Proving the ground-state spin of a seven-site cluster with 11 bonds as a site energy varies

The seven sites have one orbital each, and the 11 bonds are 1–2–3–4–5, 1–6, 1–7, 2–4, 2–5, 2–6, 2–7 and 3–5. The Hamiltonian is H = −t Σ hᵢⱼ + U Σ nᵢ↑nᵢ↓ + V Σ (nᵢ − 1)(nⱼ − 1), where hᵢⱼ = Σσ (c†ᵢσ cⱼσ + h.c.) hops along a bond. Here t = 1, U = 8 and V = 2 on the bonds, so energies are in units of t.

Let H(λ) be this Hamiltonian with the energy of sites 3, 4 and 5 lowered by λ. E(S) is the finite model's lowest energy with eight electrons and total spin S. Which spin is lowest at each point of 4 ≤ λ ≤ 6?

Lower bounds are rounded down, intervals where the spin is proved are rounded inwards, and those that contain a crossing outwards. Percentages come from the printed intervals.

Values on a grid prove nothing in between, but each E is a minimum of functions linear in λ, and so is concave. It therefore lies above the chord through any two lower bounds, between their points, and below the straight line ⟨H(λ)⟩ of any one trial state, whose slope is that state's occupation of the shifted sites, with a minus sign. The lower bounds below come from verified Cholesky factorizations (the numbers of multiplets are 490 for S = 0 and 588 for S = 1; 0.9 s in all), and the lines from the lowest state at each point, rounded upwards.

λ | E(0) ≥ | line above E(0) | E(1) ≥ | line above E(1) | other spins ≥
4 | −12.0566 | 3.5648 − 3.9053λ | −12.0825 | 3.5536 − 3.909λ | −11.9726
5 | −15.9747 | 3.6715 − 3.9292λ | −16.0269 | 3.7403 − 3.9534λ | −15.9064
5.35 | −17.3716 | 6.7009 − 4.4995λ | −17.4113 | 3.7605 − 3.9573λ | −17.2873
5.5 | −18.0496 | 6.9198 − 4.5398λ | −18.0055 | 7.3438 − 4.6089λ | −17.8797
6 | −20.3480 | 7.536 − 4.6473λ | −20.3288 | 7.7597 − 4.6814λ | −19.8561

The lines above E(1) from λ = 4 and 5 meet at λ ≈ 4.204955, at a height of −12.8836. The nearest rival chord, under E(0), is at −12.8596 there and clears both ends too, so S = 1 on that whole interval. Between λ = 5.35 and 5.5, the chord under E(0) minus the line 3.7605 − 3.9573λ above E(1) goes from 0.039455 to −0.04495, which gives S = 1 from 5.35 up to 5.4201. Between λ = 5.5 and 6, the chord under E(1) minus the line 6.9198 − 4.5398λ above E(0) goes from 0.0436 to −0.0098, which gives S = 0 from 5.5 up to 5.908. The points were chosen one at a time, each near the middle of a long stretch that was still open. Using every interval's chords and the lines from its two ends, they decide this much:

point added | proved | share of the range left open
4 and 6 | S = 1 on (4, 4.1); S = 0 on (5.97, 6) | 94%
5 | S = 1 on (4, 5.12); S = 0 on (5.95, 6) | 42%
5.5 | S = 1 on (4, 5.26); S = 0 on (5.43, 6) | 8.5%
5.35 | S = 1 on (4, 5.4201); S = 0 on (5.4241, 6) | 0.20%

The triplet and the singlet cross somewhere in 5.4201 ≤ λ ≤ 5.4241. At λ = 5.35 their lines' slopes are −3.9573 and −4.4995, so raising λ favours the singlet.